An entropy bound for a polygonal well

(a) A particle in the plane has H = −∇² + N² (ħ²/2m = 1), where N = max[x − 3y, 2x, 2x + y, 3y − 3x, −2x − y]. Enclose its lowest energy E₀.
(b) As in (a), with N = max[x − 3y, 3x, 2x + y, 3y − 3x, −2x − y].
(c) As in (a), with N = max[6x, 3y − 3x, −2x − y, x − 3y].

Bounds are rounded outwards (lower ones down, upper ones up). Percentage gaps come from the rounded numbers as printed.

(a) Cut the polygon N ≤ 1 into triangles from the origin. The polygon's sides are
  x − 3y = 1 from (−2/7, −3/7) to (1/2, −1/6): area 11/84, |∇N|² = 10
  2x = 1 from (1/2, −1/6) to (1/2, 0): area 1/24, |∇N|² = 4
  2x + y = 1 from (1/2, 0) to (2/9, 5/9): area 5/36, |∇N|² = 5
  3y − 3x = 1 from (2/9, 5/9) to (−4/9, −1/9): area 1/9, |∇N|² = 18
  −2x − y = 1 from (−4/9, −1/9) to (−2/7, −3/7): area 5/63, |∇N|² = 5
So its area is A = 11/84 + 1/24 + 5/36 + 1/9 + 5/63 = 253/504, and |∇N|² has the mean μ = (55/42 + 1/6 + 25/36 + 2 + 25/63)/(253/504) = 2302/253.

The logarithmic Sobolev inequality and Gibbs's principle give βE₀ ≥ 2 + ln(πβ/Z) for every β > 0, where Z = ∫exp(−βN²) = A/β. The best β makes the right side 2. The logarithmic Sobolev bound is E₀ ≥ 2√(π/A) = 2√(504π/253) = 12√3542·√π/253 > 5.00.

The state exp(−aN²/2) has the energy μa + 1/a. The best width of the trial state gives E₀ ≤ 2√μ = 2√(2302/253) = 2√582406/253 < 6.04.

So 5.00 ≤ E₀ ≤ 6.04, a gap of 17% of the upper bound. A grid gives about 5.27 (uncertified).

(b) The polygon's sides are
  x − 3y = 1 from (−2/7, −3/7) to (1/3, −2/9): area 13/126, |∇N|² = 10
  3x = 1 from (1/3, −2/9) to (1/3, 1/3): area 5/54, |∇N|² = 9
  2x + y = 1 from (1/3, 1/3) to (2/9, 5/9): area 1/18, |∇N|² = 5
  3y − 3x = 1 from (2/9, 5/9) to (−4/9, −1/9): area 1/9, |∇N|² = 18
  −2x − y = 1 from (−4/9, −1/9) to (−2/7, −3/7): area 5/63, |∇N|² = 5
So its area is A = 13/126 + 5/54 + 1/18 + 1/9 + 5/63 = 167/378, and |∇N|² has the mean μ = (65/63 + 5/6 + 5/18 + 2 + 25/63)/(167/378) = 1716/167.

The logarithmic Sobolev bound is E₀ ≥ 2√(π/A) = 2√(378π/167) = 6√7014·√π/167 > 5.33.

The best width of the trial state gives E₀ ≤ 2√μ = 2√(1716/167) = 4√71643/167 < 6.42.

So 5.33 ≤ E₀ ≤ 6.42, a gap of 17% of the upper bound. A grid gives about 5.64 (uncertified).

(c) The polygon's sides are
  6x = 1 from (1/6, −5/18) to (1/6, 1/2): area 7/108, |∇N|² = 36
  3y − 3x = 1 from (1/6, 1/2) to (−4/9, −1/9): area 11/108, |∇N|² = 18
  −2x − y = 1 from (−4/9, −1/9) to (−2/7, −3/7): area 5/63, |∇N|² = 5
  x − 3y = 1 from (−2/7, −3/7) to (1/6, −5/18): area 19/252, |∇N|² = 10
So its area is A = 7/108 + 11/108 + 5/63 + 19/252 = 9/28, and |∇N|² has the mean μ = (7/3 + 11/6 + 25/63 + 95/126)/(9/28) = 1340/81.

The logarithmic Sobolev bound is E₀ ≥ 2√(π/A) = 2√(28π/9) = 4√7·√π/3 > 6.25.

The best width of the trial state gives E₀ ≤ 2√μ = 2√(1340/81) = 4√335/9 < 8.14.

So 6.25 ≤ E₀ ≤ 8.14, a gap of 23% of the upper bound. A grid gives about 6.70 (uncertified).